Order of two Bloch levels at Γ in a simple cubic lattice with space group Pm3̄m

A particle in the infinite continuum has H = −∇² + V, with

V = 0.4 C₁ + C₂ − 0.2 C₃
C₁ = cos x + cos y + cos z
C₂ = cos x cos y cos z
C₃ = cos 2x cos y + cos 2x cos z + cyclic

Lengths are in units of a/2π and energies of (2πħ/a)²/2m, for a cube of side a. Reciprocal vectors G = (h, j, l) have integer entries, and |G|² = h² + j² + l².

At Bloch vector k = (0, 0, 0), sector A is even under (x, y, z) → (x, −y, z) and (x, −z, −y), and odd under (−x, y, z). Sector B is even under (−x, y, z) and (x, y, −z), and odd under (x, z, y). Bound their lowest levels, E_A and E_B, and Δ = E_B − E_A. “+ cyclic” adds the two images, under x → y → z → x, of all the terms before it in its sum.

Bounds are rounded outwards (lower ones down, upper ones up), and each term in a sum's upper bound is rounded up. Percentages, and bounds on Δ for this V, come from the printed numbers.

Term by term V ≥ −(0.4×3 + 1×1 + 0.2×6) = −3.4, and subdividing the cell proves V ≥ v = −1.21.

Sector A has symmetrized waves of kinetic energy 1, 2, 3, …, of which seven are needed.

function | kinetic energy t | mean square
f₁ = sin x | 1 | 1/2
f₂ = sin x cos y + sin x cos z | 2 | 1/2
f₃ = sin 2x | 4 | 1/2
f₄ = sin 2x cos y cos z | 6 | 1/8
f₅ = sin x cos 2y cos z + sin x cos y cos 2z | 6 | 1/4
f₆ = sin 2x cos 2y + sin 2x cos 2z | 8 | 1/2
f₇ = sin 3x cos y + sin 3x cos z | 10 | 1/2

C₁f₁ = f₂ + (1/2) f₃
C₂f₁ = (1/2) f₄
C₃f₁ = −(1/2) f₂ + f₅ + (1/2) f₆ + (1/2) f₇
Vf₁ = 0.5 f₂ + 0.2 f₃ + 0.5 f₄ − 0.2 f₅ − 0.1 f₆ − 0.1 f₇

So f₁ has energy θ = 1, and squared couplings (after normalization) w₂ = 0.5² = 0.25, w₃ = 0.2² = 0.04, w₄ = 0.5²/4 = 0.0625, w₅ = 0.2²/2 = 0.02, w₆ = 0.1² = 0.01 and w₇ = 0.1² = 0.01. W = V − v is nonnegative with mean 1.21 in f₁, so Cauchy–Schwarz gives W ≥ |Wf₁⟩⟨Wf₁|/⟨f₁, Wf₁⟩ (Aronszajn). This rank-one term lifts the lowest level of −∇² + v from −0.21 to at least E, for any E between that and the next level, 0.79, at which Σ w/(t + v − E) ≤ 1.21²/(E + 0.21) − 1.21. At E = 0.49 the left side is 0.25/0.3 + 0.04/2.3 + 0.0825/4.3 + 0.01/6.3 + 0.01/8.3 ≤ 0.834 + 0.018 + 0.020 + 0.002 + 0.002 = 0.876 and the right is at least 0.881, so E_A ≥ 0.49. V averages 0 in f₂, so f₁ + u f₂ has energy (1 + u + 2 u²)/(1 + u²), and u = −0.41 gives E_A ≤ 0.80.

Sector B starts at t = 1, 2, 4, …, of which seven are needed.

function | t | mean square
g₁ = cos y − cos z | 1 | 1
g₂ = cos x cos y − cos x cos z | 2 | 1/2
g₃ = cos 2y − cos 2z | 4 | 1
g₄ = cos x cos 2y cos z − cos x cos y cos 2z | 6 | 1/4
g₅ = cos 2x cos 2y − cos 2x cos 2z | 8 | 1/2
g₆ = cos x cos 3y − cos x cos 3z | 10 | 1/2
g₇ = cos 3y cos z − cos y cos 3z | 10 | 1/2

C₁g₁ = g₂ + (1/2) g₃
C₂g₁ = −(1/2) g₂ + (1/2) g₄
C₃g₁ = (1/2) g₂ − (1/2) g₃ − g₄ + (1/2) g₅ + (1/2) g₆ + (1/2) g₇
Vg₁ = −0.2 g₂ + 0.3 g₃ + 0.7 g₄ − 0.1 g₅ − 0.1 g₆ − 0.1 g₇

Here θ = 1, and w₂ = 0.2²/2 = 0.02, w₃ = 0.3² = 0.09, w₄ = 0.7²/4 = 0.1225, w₅ = 0.1²/2 = 0.005, w₆ = 0.1²/2 = 0.005 and w₇ = 0.1²/2 = 0.005. Now W has mean 1.21, and E = 0.72 lies between −0.21 and 0.79. The sum is 0.02/0.07 + 0.09/2.07 + 0.1225/4.07 + 0.005/6.07 + 0.01/8.07 ≤ 0.286 + 0.044 + 0.031 + 0.001 + 0.002 = 0.364, against 1.21²/0.93 − 1.21 ≥ 0.364, so E_B ≥ 0.72. V averages 0 in g₃, so g₁ + u g₃ has energy (1 + 0.6 u + 4 u²)/(1 + u²), and u = −0.099 gives E_B ≤ 0.98.

So far −0.08 ≤ Δ ≤ 0.49, which leaves the order open. Now let P project on a sector's n functions of least kinetic energy, listed above or not. Ritz's upper bound ignores the rest. Schur's lower bound keeps the couplings to them, but lowers V to −1.21 among them. Aronszajn's lowers W = V + 1.21 ≥ 0 to WP(PWP)⁻¹PW, and also bounds the second level, which Temple's inequality needs.

sector | n | Ritz (upper) | Schur | Aronszajn | Temple | (upper − best lower)/splitting | time
A | 1 | 1.00 | 0.36 | 0.49 | 0.11 | 282% | 5 ms
A | 3 | 0.782 | 0.732 | 0.736 | 0.648 | 25% | 5 ms
A | 8 | 0.7465 | 0.7442 | 0.7443 | 0.7331 | 1.2% | 4 ms
A | 19 | 0.744576 | 0.744535 | 0.744536 | 0.744118 | 0.022% | 6 ms
A | 44 | 0.74453848 | 0.74453840 | 0.74453840 | 0.74453712 | 4.4×10⁻⁵% | 9 ms
B | 1 | 1.00 | 0.70 | 0.72 | −33.68 | 155% | 4 ms
B | 3 | 0.952 | 0.917 | 0.918 | 0.807 | 19% | 5 ms
B | 7 | 0.9277 | 0.9248 | 0.9249 | 0.9074 | 1.5% | 5 ms
B | 17 | 0.925360 | 0.925314 | 0.925314 | 0.924688 | 0.025% | 6 ms
B | 40 | 0.92531761 | 0.92531743 | 0.92531743 | 0.92531323 | 0.00010% | 8 ms

Hence 0.18077895 ≤ Δ ≤ 0.18077921, and A is lower. Among all the levels at this k (uncertified), E_A is shared by bands 2 to 4 and E_B is shared by bands 6 and 7.

First-order perturbation theory gives Δ = 0, missing the splitting. Second order gives 1 − 0.25/1 − 0.04/3 − 0.0825/5 − 0.01/7 − 0.01/9 ≈ 0.71763 for A, which is provably too low, by about 15% of |Δ|. For B it gives 1 − 0.02/1 − 0.09/3 − 0.1225/5 − 0.005/7 − 0.01/9 ≈ 0.92367, which is provably too low, by about 0.91% of |Δ|.

With λV in place of V, the two unrounded second-order sums predict Δ ≈ 0.206 λ².

λ | predicted | certified Δ
−1 | 0.206 | [0.180, 0.181]
0.25 | 0.0129 | [0.0127, 0.0128]
0.5 | 0.0515 | [0.0496, 0.0497]
1 | 0.206 | [0.180, 0.181]
2 | 0.824 | [0.570, 0.571]
4 | 3.30 | [1.47, 1.48]